Local energies for two electrons on a sawtooth ring of four triangles

The bonds ⟨ij⟩ are 1–2, 1–3, 1–7, 1–8, 2–3, 3–4, 3–5, 4–5, 5–6, 5–7, 6–7, 7–8. An up and a down electron hop with amplitude −t, and have energy U on the same site and V on bonded sites. Enclose the lowest eigenvalue E₀ for
  (a) t = 2; U = 3; V = −4
  (b) t = 2; U = 4; V = 1
  (c) t = 1; U = 4; V = −4

Bounds are rounded outwards (lower ones down, upper ones up). Percentages come from the rounded numbers as printed.

(a) Let ψ depend on the particles' sites, in the order named. No off-diagonal element is positive, so by Perron–Frobenius some ground state is nonnegative and has every symmetry. Up to the site permutations (1 3 5 7)(2 4 6 8) and (1 3)(4 8)(5 7), and exchanging the electrons, the amplitudes (with their weights) are ψ₁ on [1,1] (4), ψ₂ on [1,2] (16), ψ₃ on [1,3] (8), ψ₄ on [1,4] (16), ψ₅ on [1,5] (4), ψ₆ on [2,2] (4), ψ₇ on [2,4] (8), ψ₈ on [2,6] (4). The weight w counts the configurations that share an amplitude. H is symmetric for the squared norm Σ wψ², and ⟨H⟩ = Σ wψ(Hψ)/Σ wψ². On the amplitudes, H acts as
  (Hψ)₁ = 3ψ₁ − 8ψ₂ − 8ψ₃
  (Hψ)₂ = −2ψ₁ − 6ψ₂ − 2ψ₃ − 2ψ₄ − 2ψ₆ − 2ψ₇
  (Hψ)₃ = −4ψ₁ − 4ψ₂ − 4ψ₃ − 4ψ₄ − 4ψ₅
  (Hψ)₄ = −2ψ₂ − 2ψ₃ − 2ψ₄ − 2ψ₅ − 2ψ₇ − 2ψ₈
  (Hψ)₅ = −8ψ₃ − 8ψ₄
  (Hψ)₆ = −8ψ₂ + 3ψ₆
  (Hψ)₇ = −4ψ₂ − 4ψ₄
  (Hψ)₈ = −8ψ₄
The row sums are −13, −16, −20, −12, −16, −5, −8, −8, so E₀ ≥ −20 (Gershgorin).

For any positive ψ, the lowest level is a weighted average of the entry-by-entry ratios Hψ/ψ, as the overlap of ψ with that nonnegative ground state shows. So the least ratio is a lower bound (Barta), while ⟨H⟩ is an upper bound. ψ = (5, 4, 6, 3, 5, 2, 2, 2) gives Hψ = (−65, −60, −92, −44, −72, −26, −28, −24), with ratios of about −13, −15, −15.33, −14.67, −14.4, −13, −14, −12. The least gives E₀ ≥ −46/3 ≥ −15.3334, and ⟨H⟩ = (−1300 − 3840 − 4416 − 2112 − 1440 − 208 − 448 − 192)/(100 + 256 + 288 + 144 + 100 + 16 + 32 + 16) = −3489/238 ≤ −14.6596.

ψ = (15, 13, 19, 9, 15, 6, 6, 5) gives Hψ = (−211, −188, −284, −134, −224, −86, −88, −72), with ratios of about −14.07, −14.46, −14.95, −14.89, −14.93, −14.33, −14.67, −14.4. The least gives E₀ ≥ −284/19 ≥ −14.9474, and ⟨H⟩ = (−12660 − 39104 − 43168 − 19296 − 13440 − 2064 − 4224 − 1440)/(900 + 2704 + 2888 + 1296 + 900 + 144 + 288 + 100) ≤ −14.6850.

Hence −14.9474 ≤ E₀ ≤ −14.6850, a gap of 2.5% of the trial energy's depth below the best unsymmetrized configuration (at −4). Numerically (uncertified) E₀ ≈ −14.6929, so the lower bound has 97% of the slack.

(b) Now
  (Hψ)₁ = 4ψ₁ − 8ψ₂ − 8ψ₃
  (Hψ)₂ = −2ψ₁ − ψ₂ − 2ψ₃ − 2ψ₄ − 2ψ₆ − 2ψ₇
  (Hψ)₃ = −4ψ₁ − 4ψ₂ + ψ₃ − 4ψ₄ − 4ψ₅
  (Hψ)₄ = −2ψ₂ − 2ψ₃ − 2ψ₄ − 2ψ₅ − 2ψ₇ − 2ψ₈
  (Hψ)₅ = −8ψ₃ − 8ψ₄
  (Hψ)₆ = −8ψ₂ + 4ψ₆
  (Hψ)₇ = −4ψ₂ − 4ψ₄
  (Hψ)₈ = −8ψ₄
The row sums are −12, −11, −15, −12, −16, −4, −8, −8, so E₀ ≥ −16.

ψ = (4, 3, 5, 4, 6, 2, 3, 3) gives Hψ = (−48, −39, −63, −48, −72, −16, −28, −32), with ratios of about −12, −13, −12.6, −12, −12, −8, −9.33, −10.67. The least gives E₀ ≥ −13, and ⟨H⟩ = (−768 − 1872 − 2520 − 3072 − 1728 − 128 − 672 − 384)/(64 + 144 + 200 + 256 + 144 + 16 + 72 + 36) = −2786/233 ≤ −11.9570.

ψ = (12, 9, 15, 11, 17, 5, 7, 8) gives Hψ = (−144, −109, −181, −134, −208, −52, −80, −88), with ratios of about −12, −12.11, −12.07, −12.18, −12.24, −10.4, −11.43, −11. The least gives E₀ ≥ −208/17 ≥ −12.2353, and ⟨H⟩ = (−6912 − 15696 − 21720 − 23584 − 14144 − 1040 − 4480 − 2816)/(576 + 1296 + 1800 + 1936 + 1156 + 100 + 392 + 256) ≤ −12.0330.

Hence −12.2353 ≤ E₀ ≤ −12.0330, a gap of 1.7% of the trial energy's depth below the best unsymmetrized configuration (at 0). Numerically E₀ ≈ −12.0408, so the lower bound has 96% of the slack.

(c) Now
  (Hψ)₁ = 4ψ₁ − 4ψ₂ − 4ψ₃
  (Hψ)₂ = −ψ₁ − 5ψ₂ − ψ₃ − ψ₄ − ψ₆ − ψ₇
  (Hψ)₃ = −2ψ₁ − 2ψ₂ − 4ψ₃ − 2ψ₄ − 2ψ₅
  (Hψ)₄ = −ψ₂ − ψ₃ − ψ₄ − ψ₅ − ψ₇ − ψ₈
  (Hψ)₅ = −4ψ₃ − 4ψ₄
  (Hψ)₆ = −4ψ₂ + 4ψ₆
  (Hψ)₇ = −2ψ₂ − 2ψ₄
  (Hψ)₈ = −4ψ₄
The row sums are −4, −10, −12, −6, −8, 0, −4, −4, so E₀ ≥ −12.

ψ = (3, 4, 5, 2, 4, 2, 2, 1) gives Hψ = (−24, −34, −46, −18, −28, −8, −12, −8), with ratios −8, −8.5, −9.2, −9, −7, −4, −6, −8. The least gives E₀ ≥ −46/5 = −9.2, and ⟨H⟩ = (−288 − 2176 − 1840 − 576 − 448 − 64 − 192 − 32)/(36 + 256 + 200 + 64 + 64 + 16 + 32 + 4) = −117/14 ≤ −8.3571.

ψ = (7, 9, 13, 5, 9, 3, 4, 3) gives Hψ = (−60, −77, −112, −43, −72, −24, −28, −20), with ratios of about −8.57, −8.56, −8.62, −8.6, −8, −8, −7, −6.67. The least gives E₀ ≥ −112/13 ≥ −8.6154, and ⟨H⟩ = (−1680 − 11088 − 11648 − 3440 − 2592 − 288 − 896 − 240)/(196 + 1296 + 1352 + 400 + 324 + 36 + 128 + 36) = −1328/157 ≤ −8.4585.

Hence −8.6154 ≤ E₀ ≤ −8.4585, a gap of 3.5% of the trial energy's depth below the best unsymmetrized configuration (at −4). Numerically E₀ ≈ −8.4746, so the lower bound has 90% of the slack.